Bounds on Li₂H₂⁶⁺ (butterfly, R = 1.25 bohr) carried over from other molecules

Two electrons move in the continuum around fixed nuclei: two equilateral triangles of side R share the edge Li(1)–Li(2) and have their tips at H(1) and H(2), with a dihedral angle of 120°, where R = 1.25. In atomic units Ĥ = h₁ + h₂ + 1/r₁₂, with h = −∇²/2 − 3/r_Li(1) − 3/r_Li(2) − 1/r_H(1) − 1/r_H(2). Energies omit the nuclear repulsion, 4·3/1.25 + 9/1.25 + 1/1.875 ≈ 17.333. The point group is C2v, with Li(1) at (0.63, 0, −0.14), Li(2) at (−0.63, 0, −0.14), H(1) at (0, 0.94, 0.41) and H(2) at (0, −0.94, 0.41). How well do certified results for other charges and sizes bound the energy E of its lowest singlet and triplet, with no new integral?

Bounds are rounded outwards (lower ones down, upper ones up), with L/κ and its weighted sum rounded down. Percentages come from the printed numbers.

Let another molecule have the certified lower bound L, and fit on some of these centres when enlarged κ times. Scaling gives κT − ΣZ/r + 1/r₁₂ ≥ L/κ with its charges Z, where T is the kinetic energy. Averaging over equivalent placings shares those charges out. From a library of solved molecules of comparable charge and size, a linear program picks some, with weights w that use no more repulsion than Ĥ has (Σw ≤ 1), and leave a share t = 1 − Σwκ ≥ 0 of T. If charges totalling z are missing once w is rounded down, they and tT are bounded like a hydrogenic atom, which costs z²/t for singlets and 5z²/(8t) for triplets. Then E is at least Σ wL/κ less that cost. Each row names a molecule, its charges and the centres that it is put on, and κ is the first two centres' distance here over that in the molecule (rounded up if irrational). The linear program is run with molecules of up to two, three and then four centres, and a run is left out if it closes under a tenth of the remaining gap to the direct upper bound below.

singlets of diatomics | L | κ | Z at Li(1) | Z at H(1) | L/κ | w
B₂⁸⁺ (5, 5) on Li(1), Li(2) | −34.558 | 1.25/1 = 1.25 | 5 | 0 | −27.647 | 0.6
C₂¹⁰⁺ (6, 6) on H(1), H(2) | −44.857 | 1.875/1.25 = 1.5 | 0 | 6 | −29.905 | 1/6
weighted sum |  | 1 | 3 | 1 | −21.5724 | 23/30

No charge is missing, so E ≥ −21.5724.

singlets of up to three centres | L | κ | Z at Li(1) | Z at H(1) | L/κ | w
Li₂He⁶⁺ (3, 3, 2) on Li(1), Li(2), H(1) | −15.419 | 1.25/1.5 = 5/6 | 3 | 1 | −18.503 | 0.6
Li₂He⁶⁺ (3, 3, 2) on Li(1), Li(2), H(1) | −19.436 | 1.25/1 = 1.25 | 3 | 1 | −15.549 | 0.4
weighted sum |  | 1 | 3 | 1 | −17.3214 | 1

No charge is missing, so E ≥ −17.3214.

singlets of up to four centres | L | κ | Z at Li(1) | Z at H(1) | L/κ | w
He₂H₂⁴⁺ (2, 2, 1, 1) on Li(1), Li(2), H(1), H(2) | −9.208 | 1.25/1.5 = 5/6 | 2 | 1 | −11.050 | 8/35
Li₂He⁶⁺ (3, 3, 2) on Li(1), Li(2), H(1) | −15.419 | 1.25/1.5 = 5/6 | 3 | 1 | −18.503 | 19/35
Be₂H⁷⁺ (4, 4, 1) on Li(1), Li(2), H(1) | −29.012 | 1.25/0.8 = 1.5625 | 4 | 0.5 | −18.568 | 4/35
Be₂Li⁹⁺ (4, 4, 3) on Li(1), Li(2), H(1) | −34.917 | 1.25/0.8 = 1.5625 | 4 | 1.5 | −22.347 | 4/35
weighted sum |  | 1 | 3 | 1 | −17.2462 | 1

No charge is missing, so E ≥ −17.2462. From above, the library's best singlet trial function for this shape, that of He₂H₂⁴⁺ (2, 2, 1, 1) on Li(1), Li(2), H(1), H(2), with κ = 5/6, has T ≤ 3.436, 1/r₁₂ ≤ 0.889 and Σ1/r ≥ 2.635 at Li(1)/Li(2) and 1.493 at H(1)/H(2), so E ≤ 3.436/(5/6)² + (0.889 − 6·2.635 − 2·1.493)/(5/6) ≤ −16.540.

triplets of diatomics | L | κ | Z at Li(1) | Z at H(1) | L/κ | w
B₂⁸⁺ (5, 5) on Li(1), Li(2) | −34.001 | 1.25/1 = 1.25 | 5 | 0 | −27.201 | 0.6
C₂¹⁰⁺ (6, 6) on H(1), H(2) | −44.837 | 1.875/1.25 = 1.5 | 0 | 6 | −29.892 | 1/6
weighted sum |  | 1 | 3 | 1 | −21.3026 | 23/30

No charge is missing, so E ≥ −21.3026.

triplets of up to three centres | L | κ | Z at Li(1) | Z at H(1) | L/κ | w
Be₂⁶⁺ (4, 4) on Li(1), Li(2) | −22.842 | 1.25/1 = 1.25 | 4 | 0 | −18.274 | 2/15
He₃⁴⁺ (2, 2, 2) on Li(1), Li(2), H(1) | −7.643 | 1.25/2 = 0.625 | 2 | 1 | −12.229 | 0.4
Li₂He⁶⁺ (3, 3, 2) on Li(1), Li(2), H(1) | −15.049 | 1.25/1.5 = 5/6 | 3 | 1 | −18.059 | 0.2
Be₂Li⁹⁺ (4, 4, 3) on Li(1), Li(2), H(1) | −32.043 | 1.25/0.8 = 1.5625 | 4 | 1.5 | −20.508 | 4/15
weighted sum |  | 1 | 3 | 1 | −16.4088 | 1

No charge is missing, so E ≥ −16.4088. From above, the library's best triplet trial function for this shape, that of He₂H₂⁴⁺ (2, 2, 1, 1) on Li(1), Li(2), H(1), H(2), with κ = 5/6, has T ≤ 4.740, 1/r₁₂ ≤ 0.648 and Σ1/r ≥ 2.783 at Li(1)/Li(2) and 1.381 at H(1)/H(2), so E ≤ 4.740/(5/6)² + (0.648 − 6·2.783 − 2·1.381)/(5/6) ≤ −15.748.

Solving this system directly shows the losses. In brackets is each bound's distance from the direct upper bound, relative to the ionization energy (the ion's ground energy, from a separate trial function, less this level's upper bound: −9.078 + 16.887 = 7.809 for ¹A₁, −9.078 + 16.104 = 7.026 for ³B₁):

spin | direct enclosure | direct, without electron repulsion | carried lower bounds | carried upper bound
singlet | [−16.887397, −16.887363] | −18.168 (16%) | −21.5724 (60%), −17.3214 (5.6%), −17.2462 (4.6%) | −16.540 (4.4%)
triplet | [−16.1049121, −16.1048789] | −16.949 (12%) | −21.3026 (74%), −16.4088 (4.3%) | −15.748 (5.1%)

The carried bounds alone put the triplet at least 0.1312 above the singlet.